Moment hierarchy for a compass–Heisenberg-type model on a four-coordinated hexagonal net, K = (−1, −1), J = 0.1

Spins 1/2 with Pauli matrices σ = (X, Y, Z) sit on an infinite four-coordinated hexagonal net. Its 3D cell has six sites (A1 to A6), and A6(0,−1,0) is A6 shifted by (0,−1,0) cells. Each cell's twelve bonds form two symmetry classes:
class 1, K₁ = −1: x-bonds A1–A6(0,−1,0), A2–A3, A4–A5(−1,0,−1); y-bonds A1–A4, A2–A6(1,0,0), A3–A5(0,1,0) (making chains)
class 2, K₂ = −1: z-bonds A1–A2, A1–A5(0,0,−1), A2–A5, A3–A4(0,0,1), A3–A6, A4–A6 (making chains)
H = Σ K σᵞᵢσᵞⱼ + J Σ σᵢ·σⱼ counts each bond once, with J = 0.1. Here γ is the bond's own axis. Bound the ground-state energy per site, e.

Bounds and proved ranges are rounded outwards (lower ends down, upper ends up), and a tiny safety margin can shift even round values. Gaps and percentages come from the printed numbers.

Let k₁, k₂ be the means of ⟨σᵞσᵞ⟩ over each class and c₁, c₂ those of ⟨σ·σ⟩ over each class. Then e = −k₁ − k₂ + 0.1 c₁ + 0.1 c₂. A symmetry that permutes the bonds' axes permutes X, Y and Z with them, by a rotation that includes time reversal if the permutation is odd. One bond is diagonal in Bell states, with levels 0.7, 1.1, −0.9, −0.9. Term by term, e ≥ −2 × 0.9 = −1.8000.

Any state bounds e from above. These repeat a unit along the given cell vectors, perhaps with commuting or disjoint gates on top, so that interval arithmetic can evaluate them on the infinite lattice.
optimized unit | repeated by | e ≤
six unentangled spins | (1,0,0) (0,1,0) (0,0,1) | −1 + 10⁻⁶
six spins with 12 commuting gates exp(−iθSᶻSᶻ), one a bond, in local axes | (1,0,0) (0,1,0) (0,0,1) | −1.0822
one 14-site and one 10-site cluster | (1,2,−1) (1,0,1) (1,0,−1) | −1.0455
one 14-site and one 10-site cluster joined by four 4-site, two 3-site and one 2-site gate | (1,2,−1) (1,0,1) (1,0,−1) | −1.0799

The matrix ⟨P†Q⟩ over any list of operators is positive semidefinite in every state. A ground state averaged over symmetries keeps its energy, so entries can be equated under translations and 12 point operations, and many vanish or coincide by spin symmetries and time reversal. Optimizing over the remaining entries, or moments, is a semidefinite program, whose dual certificate is verified in interval arithmetic. The list is centred on A1, with 1 included, and reach is the sum of an operator's sites' distances from the centre, in bonds. For example, with A1, A6(0,−1,0), A4, A2 as sites 0 to 3, the matrix's real part includes
P \ Q | X₀ | X₁ | X₂ | iZ₀Y₂ | iZ₀Y₃
X₀ | 1 | k₁ | ⟨X₀X₂⟩ | k₁ | ⟨Y₀Y₃⟩
X₁ | k₁ | 1 | ⟨X₁X₂⟩ | 0 | 0
X₂ | ⟨X₀X₂⟩ | ⟨X₁X₂⟩ | 1 | −⟨Z₀Z₂⟩ | 0
iZ₀Y₂ | k₁ | 0 | −⟨Z₀Z₂⟩ | 1 | ⟨Y₂Y₃⟩
iZ₀Y₃ | ⟨Y₀Y₃⟩ | 0 | 0 | ⟨Y₂Y₃⟩ | 1

rung | operators added (how many) | moments | e ≥ | relative gap to −1.0822 | uncertified k₁, k₂, c₁, c₂ | seconds
1 | X, Y, Z to reach 1 (15); H's own bond strings to reach 1 (12) | 15 | −1.1640 | 7.6% | 0.38, 0.84, −0.19, 0.75 | <0.1
2 | X, Y, Z to reach 2 (51) | 77 | −1.1640 | 7.6% | 0.38, 0.84, −0.19, 0.75 | <0.1
3 | other Pauli strings on bonds to reach 1 (24) | 77 | −1.1176 | 3.3% | 0.29, 0.88, −0.33, 0.85 | <0.1
4 | products of spins two steps apart to reach 2 (162) | 720 | −1.1095 | 2.5% | 0.28, 0.88, −0.33, 0.86 | 0.2
5 | three-spin products to reach 2 (162) | 720 | −1.1002 | 1.7% | 0.28, 0.87, −0.35, 0.85 | 0.2
6 | H's own bond strings to reach 4 (63); other Pauli strings on bonds to reach 4 (126); products of spins two steps apart to reach 3 (252); three-spin products to reach 3 (486) | 4285 | −1.0880 | 0.54% | 0.23, 0.90, −0.48, 0.89 | 24
Three-spin products live on connected triples.

Starting from rung 5's −1.1002, each group of operators is either dropped or extended by one shell, and the extensions' gains were used to choose rung 6:
operators | e ≥ if dropped | next reach (how many) | moments | e ≥ if extended
X, Y, Z | −1.1002 | 3 (129) | 2505 | −1.0970
H's own bond strings | −1.1002 | 3 (48) | 1416 | −1.0969
other Pauli strings on bonds | −1.1002 | 3 (96) | 1643 | −1.0940
products of spins two steps apart | −1.1102 | 3 (252) | 1689 | −1.0978
three-spin products | −1.1095 | 3 (486) | 2339 | −1.0893
Dropping products of spins two steps apart costs most, 0.01 or 56% of that rung's gap. Of the extensions that were run, that of three-spin products gains most, 0.0109 or 61% of that rung's gap. Adding other Pauli strings on bonds gained 0.0464 at first, but none of that is lost by dropping them now.

Rung 6 raises the −1.8000 found by hand to −1.0880, with a separate certificate that isn't printed. So −1.0880 ≤ e ≤ −1.0822, which is 0.0822 to 0.0880 below the unentangled state's −1. Diagonalizing 12 sites with periods (1,1,−1) (1,0,0) (0,1,1) gives an uncertified −1.0827. Minimizing and maximizing a mean under rung 5 and e ≤ −1.0822 bounds it too.
symmetry-averaged mean | rung 6, uncertified | best trial state | proved range
k₁ | 0.228 | 0.201 | 0.153 to 0.402
k₂ | 0.900 | 0.918 | 0.749 to 0.958
c₁ | −0.485 | −0.556 | not run
c₂ | 0.889 | 0.918 | 0.663 to 0.966

At other values of J, rung 5 and a state with commuting gates, its repeating unit and angles chosen afresh for each row, give these bounds, beside the rung's uncertified means:
J | e ≥ | e ≤ | relative gap | k₁ | k₂ | c₁ | c₂
−0.5 | −2.0815 | −2.0706 | 0.53% | 0.17 | 0.94 | 0.97 | 0.96
−0.3 | −1.6993 | −1.6848 | 0.86% | 0.22 | 0.92 | 0.95 | 0.94
−0.1 | −1.3306 | −1.3060 | 1.9% | 0.29 | 0.86 | 0.89 | 0.89
0.3 | −1.0268 | −1.0233 | 0.34% | 0.14 | 0.96 | −0.70 | 0.95
0.5 | −1.0001 | −0.9999 | 0.020% | 0.33 | 0.33 | −0.33 | −0.34
0.9 | −1.6377 | −1.5188 | 7.8% | 0.08 | −0.32 | −0.65 | −1.43